A wire network of nine cells at flux 1/10 per square

· 1 · · ·
· 2 2 · ·
· 3 2 4 ·
5 5 6 7 8
· · 9 · ·

Equal digits mark the unit squares of one cell, and thin wires follow the cells' outlines. With f = 1/10 flux quanta per square, bound the lowest eigenvalue λ of (−i d/ds − a)², where a is the vector potential along a wire and junctions are Kirchhoff. In a superconductor, λ sets the Little–Parks shift of Tc.

Bounds are rounded outwards (lower ones down, upper ones up). Percentages come from the printed bounds.

From the picture's lower left corner, the junctions are at A(1, 4), B(2, 4), C(1, 3), D(3, 3), E(1, 2), F(2, 2), G(3, 2), H(4, 2), I(2, 1), J(3, 1), K(4, 1). A ring of length P whose flux is δ from an integer costs at least (2πδ/P)². Share out each wire's kinetic energy among rings:

cells enclosed | wires | P | flux | level | share | share×level ≥
1 | AB AB′ | 4 | 1/10 | π²/400 | 2/3 | 0.0164
8 | HK HK′ | 4 | 1/10 | π²/400 | 1/2 | 0.0123
3, 5 | CE CF EI FI | 8 | 3/10 | 9π²/1600 | 1/6 | 0.0092
1, 2, 3 | AB′ AC BD CE DG EF FG | 10 | 1/2 | π²/100 | 1/6 | 0.0164
1, 2, 6 | AB′ AC BD CF DG FI GJ IJ | 12 | 1/2 | π²/144 | 1/6 | 0.0114
2, 3, 6 | AB AC BD CE DG EF FI GJ IJ | 10 | 1/2 | π²/100 | 1/6 | 0.0164
2, 4, 6 | AB AC BD CF DH FI GH GJ IJ | 12 | 1/2 | π²/144 | 1/6 | 0.0114
4, 7, 8 | DG DH GJ HK′ JK | 8 | 3/10 | 9π²/1600 | 1/6 | 0.0092
3, 5, 6, 7 | CE CF EI FG GH HK IJ JK | 12 | 1/2 | π²/144 | 1/6 | 0.0114
5, 6, 7, 9 | EF EI FG GH HK IJ′ JK | 12 | 1/2 | π²/144 | 1/3 | 0.0228
4, 6, 7, 8, 9 | DG DH FG FI HK′ IJ′ JK | 12 | 1/2 | π²/144 | 1/3 | 0.0228

No wire's shares may exceed 1 in all, and each wire collects share×level from every ring through it. The phase θ is for later.

wire | cells beside it | ℓ | θ = 2πf∫x dy | share used | cost per probability
AB | 1, 2 | 1 | 0 | 1 | 0.0164 + 0.0164 + 0.0114 = 0.0442
AB′ | 1 | 3 | −π/5 | 1 | 0.0164 + 0.0164 + 0.0114 = 0.0442
AC | 2 | 1 | −π/5 | 2/3 | 0.0164 + 0.0114 + 0.0164 + 0.0114 = 0.0556
BD | 2 | 2 | −3π/5 | 2/3 | 0.0164 + 0.0114 + 0.0164 + 0.0114 = 0.0556
CE | 3 | 1 | −π/5 | 2/3 | 0.0092 + 0.0164 + 0.0164 + 0.0114 = 0.0534
CF | 2, 3 | 2 | −2π/5 | 2/3 | 0.0092 + 0.0114 + 0.0114 + 0.0114 = 0.0434
DG | 2, 4 | 1 | −3π/5 | 1 | 0.0164 + 0.0114 + 0.0164 + 0.0092 + 0.0228 = 0.0762
DH | 4 | 2 | −4π/5 | 2/3 | 0.0114 + 0.0092 + 0.0228 = 0.0434
EF | 3, 5 | 1 | 0 | 2/3 | 0.0164 + 0.0164 + 0.0228 = 0.0556
EI | 5 | 4 | 0 | 2/3 | 0.0092 + 0.0114 + 0.0228 = 0.0434
FG | 2, 6 | 1 | 0 | 1 | 0.0164 + 0.0114 + 0.0228 + 0.0228 = 0.0734
FI | 5, 6 | 1 | −2π/5 | 1 | 0.0092 + 0.0114 + 0.0164 + 0.0114 + 0.0228 = 0.0712
GH | 4, 7 | 1 | 0 | 2/3 | 0.0114 + 0.0114 + 0.0228 = 0.0456
GJ | 6, 7 | 1 | −3π/5 | 2/3 | 0.0114 + 0.0164 + 0.0114 + 0.0092 = 0.0484
HK | 7, 8 | 1 | −4π/5 | 1 | 0.0123 + 0.0114 + 0.0228 = 0.0465
HK′ | 8 | 3 | −π | 1 | 0.0123 + 0.0092 + 0.0228 = 0.0443
IJ | 6, 9 | 1 | 0 | 2/3 | 0.0114 + 0.0164 + 0.0114 + 0.0114 = 0.0506
IJ′ | 9 | 3 | π/5 | 2/3 | 0.0228 + 0.0228 = 0.0456
JK | 7 | 1 | 0 | 1 | 0.0092 + 0.0114 + 0.0228 + 0.0228 = 0.0662

The cheapest wire bounds the whole, so λ ≥ 0.0434, set by CF, DH and EI. From above, London's trial state has constant modulus. If its phase winds (0, 1, 0, 0, 0, 0, 0, 0, 0) times around the cells, its loop currents 2πj obey Kirchhoff's equations, with lengths as resistances and winding − flux as the source:

4j₁ − j₂ = −1/10
−j₁ + 8j₂ − 2j₃ − j₄ − j₆ = 1 − 3/10
−2j₂ + 4j₃ − j₅ = −1/10
−j₂ + 4j₄ − j₇ = −1/10
−j₃ + 6j₅ − j₆ = −1/5
−j₂ − j₅ + 4j₆ − j₇ − j₉ = −1/10
−j₄ − j₆ + 4j₇ − j₈ = −1/10
−j₇ + 4j₈ = −1/10
−j₆ + 4j₉ = −1/10

Thus j ≈ (−0.004404, 0.082385, 0.006727, −0.016069, −0.037863, −0.033903, −0.046659, −0.036665, −0.033476), and Σj×(right side) ≈ 0.08169. Times 4π², over the total length 31, this gives λ ≤ 0.1041. The windings (0, 0, 0, 0, 0, 0, 0, 0, 0) give the next-lowest value, 0.1054.

Solving on each wire gives an exact count. The levels below k² number Σ⌊kℓ/π⌋ plus the negative pivots of the Hermitian matrix with diagonal Σ cot kℓ and off-diagonals −Σexp(iθ)/sin kℓ.

Here every kℓ is below π, so only the pivots count.

k | pivots, A to K | count
0.2999 | 7.26, 2.72, 4.75, 4.62, 4.24, 5.54, 9.01, 5.87, 4.54, 4.06, 0.0014 | 0
0.3 | 7.26, 2.72, 4.75, 4.62, 4.24, 5.53, 9.00, 5.87, 4.54, 4.05, −0.0025 | 1

The count gives 0.089940 ≤ λ ≤ 0.090000. The rings reach 48% of that upper bound, and London's exceeds it by 16%.

The three methods at this and other fields:

flux f | rings' bound, best shares | λ | London's bound | windings
1/16 | 0.0254 | 0.0401 to 0.0402 | 0.0412 | (0, 0, 0, 0, 0, 0, 0, 0, 0)
1/10 | 0.0455 | 0.089940 to 0.090000 | 0.105 | (0, 1, 0, 0, 0, 0, 0, 0, 0)
1/8 | 0.0566 | 0.103 to 0.104 | 0.111 | (0, 1, 0, 0, 0, 0, 0, 0, 0)
3/16 | 0.0713 | 0.140 to 0.141 | 0.184 | (0, 1, 0, 0, 0, 0, 0, 0, 0)
1/4 | 0.0685 | 0.175 to 0.176 | 0.242 | (0, 1, 0, 0, 1, 0, 0, 0, 0)
3/8 | 0.0860 | 0.248 to 0.249 | 0.378 | (0, 2, 0, 0, 1, 0, 1, 0, 0)
1/2 | 0.121 | 0.258 to 0.259 | 0.468 | (0, 2, 0, 0, 1, 0, 1, 0, 1)